Second-order bounds on the spatial extent of cis-diphosphene

cis-Diphosphene, HPPH, is a chain H–P–P–H with dihedral angle τ (0° is cis), with its middle bond along z, lying in the yz plane when planar. It has P–H = 1.43 Å, P–P = 2.05 Å, ∠HPP = 100° and τ = 0°. Ĥ is the Coulomb Hamiltonian of 10 electrons (22 more are frozen) in 9 orbitals: 5b₂² 6a₁² 6b₂² 7a₁² 2b₁² of Hartree–Fock (RHF) in cc-pVDZ, and the 4 virtual combinations closest to the STO-3G space. Its rounded integrals define a finite-basis problem, not the continuum one. Energies are in Eh, with totals counted from E(RHF) = −682.607 Eh. The Fock levels are 5b₂ −0.715 (70% on P), 6a₁ −0.546 (60% on P), 6b₂ −0.400 (72% on P), 7a₁ −0.394 (100% on P), 2b₁ −0.350 (100% on P), 2a₂ 0.104 (100% on P), 8a₁ 0.365 (52% on P), 7b₂ 0.373 (99% on P) and 8b₂ 0.484 (59% on P). Percentages are uncertified weights of orbitals on sets of like atoms and, below, of vectors in excitations i → a of the RHF determinant (only the largest are listed).

ψ is the lowest of 1402 ¹A₁ states (in C₂v), and A is the spatial extent, Σr² over the 10 active electrons, about the centre of nuclear charge (in a₀²). Operators are projected on these states. Enclose ⟨A⟩ in ψ with a width quadratic in the error of the trial states φ: configuration interaction with at most a given number of unpaired electrons, the seniority. A sharp floor under the second level may be used. Bounds are rounded outwards. Widths are taken from the printed bounds; other table entries, intermediate steps and diagnostics use unrounded values.

As exceptions, shares of the width and ratios quoted in the text come from the printed numbers. The bound s on the sine of φ's angle to ψ is rounded up.

The one-electron matrix of A has the rounded eigenvalues 4.37, 7.34, 8.2, 8.44, 9, 10.86, 12.99, 14.43, 15.12. Filling the unrounded ones from either end with 5 pairs gives A₋ = 74.6 ≤ A ≤ A₊ = 124.9. The second ¹A₁ level (63% 7a₁² → 2a₂²), rounded down, is β = 0.352. A verified Cholesky factorization of Ĥ − β plus a rank-one term proves that only ψ lies below it (this step needs the whole matrix, and is not timed below). Let E and a be the means in φ, r = (Ĥ − E)φ, σ = ‖r‖ and f = (A − a)φ. By Temple and Eckart, the sine of φ's angle to ψ is at most s = σ/√(σ² + (β − E)²).

For x ⊥ φ, subtracting [Ĥ, |x⟩⟨φ| − |φ⟩⟨x|] from A leaves ⟨A⟩ unchanged since ψ is an eigenstate (the hypervirial theorem). In φ, the mean becomes a′ = a − 2⟨r, x⟩ and the spread ρ = ‖f − Kx‖, where K is Ĥ − E projected off φ. Splitting ψ along and across φ then puts ⟨A⟩ between a′ ∓ 2sρ + s²(A∓ − a′ ∓ 2σ‖x‖), and solving Kx ≈ f removes the term linear in s.

Seniority 4 has E = −0.0731 and σ = 0.03245, so s = 0.03245/√(0.03245² + 0.4251²) ≈ 0.0762. It has a = 107.193, ‖f‖ = 7.744 and ⟨r, f⟩ = −0.00227. On f, K has mean 0.77068 and root mean square 0.78436, so the best multiple is x = (0.77068/0.78436²) f = 1.25 f, with ρ = 7.744×√(1 − (0.77068/0.78436)²) ≈ 1.44. With x minimizing ρ among m vectors f, Kf, …:
m | ms | ρ | ‖x‖ | a′ | 2sρ | lower | upper
0 | – | 7.74 | 0 | 107.193 | 1.18 | 105.8 | 108.5
1 | 15 | 1.44 | 9.70 | 107.199 | 0.219 | 106.78 | 107.53
2 | 31 | 0.742 | 10.2 | 107.189 | 0.113 | 106.88 | 107.41
4 | 51 | 0.269 | 10.5 | 107.193 | 0.0410 | 106.95 | 107.35
8 | 77 | 0.0216 | 10.6 | 107.193 | 0.00329 | 106.99 | 107.31
16 | 120 | 0.000174 | 10.6 | 107.193 | 2.64×10⁻⁵ | 106.99 | 107.30

At m = 8 the bounds are 107.193 − 0.00329 − 0.00579×(32.59 + 0.69) and 107.193 + 0.00329 + 0.00579×(17.71 + 0.69). The two terms in ρ are then 2.1% of the width, against 87% at m = 0. The last x is 24% 6a₁ → 8a₁, 19% 6b₂ → 7b₂ and 16% 5b₂ → 7b₂, and its largest contributions to a′ − a are 0.0063 (6a₁ 7a₁ 2b₁ → 2a₂ 8a₁ 7b₂), −0.0052 (5b₂ 6a₁ 6b₂ → 8a₁ 7b₂ 8b₂) and 0.0020 (5b₂ 7a₁ 2b₁ → 2a₂ 7b₂ 8b₂).

Diagonalization gives 107.19, from which these errors are counted. Each row uses the first m within 15% of its best width, and the last column divides its width by 0.347, the distance from RHF's 107.538 to the uncertified true 107.191 (A₋ or A₊ marks a bound no better than that):
φ | dimension | σ | s | error of a | of the last a′ | width at m = 0 | m used | lower | upper | relative width
RHF | 1 | 0.280 | 0.624 | 0.35 | 0.14 | 41 | 2 | 90 | 119 | 84
seniority 0 | 126 | 0.209 | 0.474 | 0.23 | 0.081 | 28 | 2 | 97 | 114 | 49
seniority 2 | 441 | 0.197 | 0.447 | 0.11 | 0.062 | 26 | 4 | 99 | 113 | 40
seniority 4 | 1061 | 0.0325 | 0.0762 | 0.0016 | 0.0014 | 2.7 | 8 | 106.99 | 107.31 | 0.92
seniority 6 | 1346 | 0.0232 | 0.0544 | 0.0038 | 0.00053 | 1.9 | 8 | 107.09 | 107.25 | 0.46

From seniority 0 to seniority 6, s falls 8.7-fold, the plain width 15-fold and the corrected one 110-fold. The RHF value, 107.538, is first excluded by seniority 4, and seniority 6 proves that correlation in this space lowers ⟨A⟩ by 0.28 to 0.45 a₀². Of the uncertified shift, −0.347, changes of occupation (chiefly 6a₁ −0.023, 2b₁ −0.075, 2a₂ +0.082, 8a₁ +0.026 and 7b₂ +0.026) supply −0.203. The other −0.144 is off-diagonal, A_pq times the density matrix, with its largest terms from 6b₂–8b₂ (2×2.27×0.0222 ≈ 0.10), 5b₂–8b₂ (2×2.86×(−0.0162) ≈ −0.093) and 5b₂–7b₂ (2×2.71×(−0.0161) ≈ −0.087).

Changing P–P from 2.05 Å, with new orbitals, seniority 6 gives:
P–P | RHF | range | s | m | ρ | a′ | lower | upper
1.80 Å | 98.8 | [66.9, 114.8] | 0.041 | 8 | 0.020 | 98.588 | 98.533 | 98.617
2.40 Å | 120.65 | [87.1, 140.5] | 0.095 | 8 | 0.033 | 120.03 | 119.72 | 120.23
2.80 Å | 137.98 | [103, 161.4] | 0.16 | 8 | 0.096 | 137.0 | 136.0 | 137.7
3.30 Å | 164.14 | [125.8, 192.5] | 0.26 | 8 | 0.25 | 162.6 | 159.9 | 164.9

So ⟨A⟩ rises at each step from 1.80 Å to 3.30 Å.